Np⁵⁴⁺ with a weaker or stronger exclusion principle

Np⁵⁴⁺ (yttrium-like neptunium) has 39 electrons and a fixed nucleus, with H = Σᵢ(−½∇ᵢ² − 93/rᵢ) + W (continuum, nonrelativistic, atomic units), where W sums 1/rᵢⱼ over 741 pairs. Suppose that the electrons were fermions with g spin states: g = 2 is the real case, and g = 39 has the same lowest energy as bosons. Bound the lowest energy E(g) for g = 1, 2, 3, 4, 6 and 39.

Bounds on energies and on their ratios are rounded outwards (lower ones down, upper ones up). Gaps and percentages come from the printed numbers.

Without W, shell n holds gn² particles at −4324.5/n²:

g | shell populations | Σ 1/(2n²) | E(g) ≥
1 | 1, 4, 9, 16, 9 | 109/50 | −18855
2 | 2, 8, 18, 11 | 107/32 | −28921
3 | 3, 12, 24 | 13/3 | −37479
4 | 4, 16, 19 | 91/18 | −43726
6 | 6, 24, 9 | 13/2 | −56219
39 | 39 | 39/2 | −168656

Smearing the 39 electrons to Gaussians of width s lowers their repulsion, and their difference from a screening charge (charges q shaped like exp(−r²/a²)) has a positive Coulomb energy. Dropping that square gives Onsager's inequality W ≥ Σᵢu(rᵢ) − D, with u(r) = maxₛ[Σq erf(r/√(a² + s²))/r − 1/(√(2π)s)] and D = ΣΣqq′/√(π(a² + a′²)). That leaves independent electrons, whose lowest levels we add up. This holds for every g, with g(2l + 1) places in each level of −½∇² − 93/r + u.

For g = 1, (q, a) = (1.7, 0.025), (5.9, 0.07), (16.4, 0.18), (14.9, 0.4) gives D ≤ 2896.94 and, per electron, the lower bounds 1s −4056.17, 2s −858.31, 2p³ −848.51, 3s −312.41, 3p³ −306.57, 3d⁵ −295.05, 4s −148.24, 4p³ −144.96, 4d⁵ −138.61, 4f⁷ −129.76, 5s −84.72, 5p³ −82.92, 5d⁵ −79.51, so E(1) ≥ −13082.90 − 2896.94 ≥ −15980. Hartree–Fock for 1s 2s 2p³ 3s 3p³ 3d⁵ 4s 4p³ 4d⁵ 4f⁷ 5s 5p³ 5d⁵ gives E(1) ≤ −15836.

For g = 2, (q, a) = (1.7, 0.016), (5.4, 0.043), (16.9, 0.11), (15, 0.27) gives D ≤ 4522.01 (the unrounded sum of self-energies near 72.1, 271, 1036, 332 and cross terms near 226, 292, 106, 872, 334, 981) and, per electron, the lower bounds 1s² −3916.06, 2s² −775.72, 2p⁶ −756.49, 3s² −273.88, 3p⁶ −264.51, 3d¹⁰ −246.86, 4s² −132.55, 4p⁶ −128.19, 4d³ −120.30, so E(2) ≥ −19921.06 − 4522.01 ≥ −24444. Hartree–Fock for [Kr] 4d³ gives E(2) ≤ −24139.

For g = 3, (q, a) = (2.1, 0.013), (8.4, 0.042), (16, 0.11), (12.4, 0.17) gives D ≤ 6126.98 and, per electron, the lower bounds 1s³ −3801.75, 2s³ −715.38, 2p⁹ −688.68, 3s³ −248.43, 3p⁹ −236.82, 3d¹² −215.62, so E(3) ≥ −25213.62 − 6126.98 ≥ −31341. Hartree–Fock for 1s³ 2s³ 2p⁹ 3s³ 3p⁹ 3d¹² gives E(3) ≤ −30885.

For g = 4, (q, a) = (2.7, 0.012), (11.6, 0.042), (10, 0.1), (14.7, 0.17) gives D ≤ 6947.49 and, per electron, the lower bounds 1s⁴ −3721.84, 2s⁴ −689.99, 2p¹² −656.87, 3s⁴ −243.47, 3p¹² −230.97, 3d³ −210.04, so E(4) ≥ −29905.40 − 6947.49 ≥ −36853. Hartree–Fock for 1s⁴ 2s⁴ 2p¹² 3s⁴ 3p¹² 3d³ gives E(4) ≤ −36287.

For g = 6, (q, a) = (2.5, 0.0097), (3.8, 0.021), (20.2, 0.054), (12.3, 0.15) gives D ≤ 9282.82 and, per electron, the lower bounds 1s⁶ −3564.88, 2s⁶ −630.80, 2p¹⁸ −587.01, 3s⁶ −229.57, 3p³ −215.28, so E(6) ≥ −37763.52 − 9282.82 ≥ −47047. Hartree–Fock for 1s⁶ 2s⁶ 2p¹⁸ 3s⁶ 3p³ gives E(6) ≤ −46236.

For g = 39, (q, a) = (4.8, 0.0065), (21.3, 0.014), (12.8, 0.027) gives D ≤ 36848.90 (the unrounded sum of self-energies near 1414, 12928, 2421 and cross terms near 7474, 2496, 10115) and, per electron, the lower bounds 1s³⁹ −2448.81, so E(39) ≥ −95503.59 − 36848.90 ≥ −132353. Hartree–Fock for 1s³⁹ gives E(39) ≤ −128725. By hand, 39 copies of exp(−ζr) with ζ = 93 − 5 × 38/16 = 81.125 give −39ζ²/2 ≤ −128334.

Each gap, split by evaluating the steps in the determinant, against its exchange and self-interaction energy X (uncertified):

g | gap | gap/upper bound's size | smearing loss | dropped square | the rest | X | gap/X
1 | 144 | 0.91% | 54 | 89 | 1 | 258 | 0.56
2 | 305 | 1.3% | 135 | 167 | 3 | 323 | 0.94
3 | 456 | 1.5% | 208 | 245 | 3 | 382 | 1.2
4 | 566 | 1.6% | 257 | 305 | 4 | 405 | 1.4
6 | 811 | 1.8% | 364 | 441 | 6 | 472 | 1.7
39 | 3628 | 2.8% | 1470 | 2133 | 25 | 968 | 3.7

Thomas–Fermi theory would make E proportional to g^(2/3), which ratios of the bounds can test.

g | (g/2)^(2/3) | E(g)/E(2), certified | that scaling is
1 | 0.630 | 0.647 to 0.662 | too small
3 | 1.310 | 1.263 to 1.299 | too large
4 | 1.587 | 1.484 to 1.527 | too large
6 | 2.080 | 1.891 to 1.950 | too large
39 | 7.245 | 5.266 to 5.483 | too large

So the exclusion principle costs Np⁵⁴⁺ between 104281 and 108214 hartree.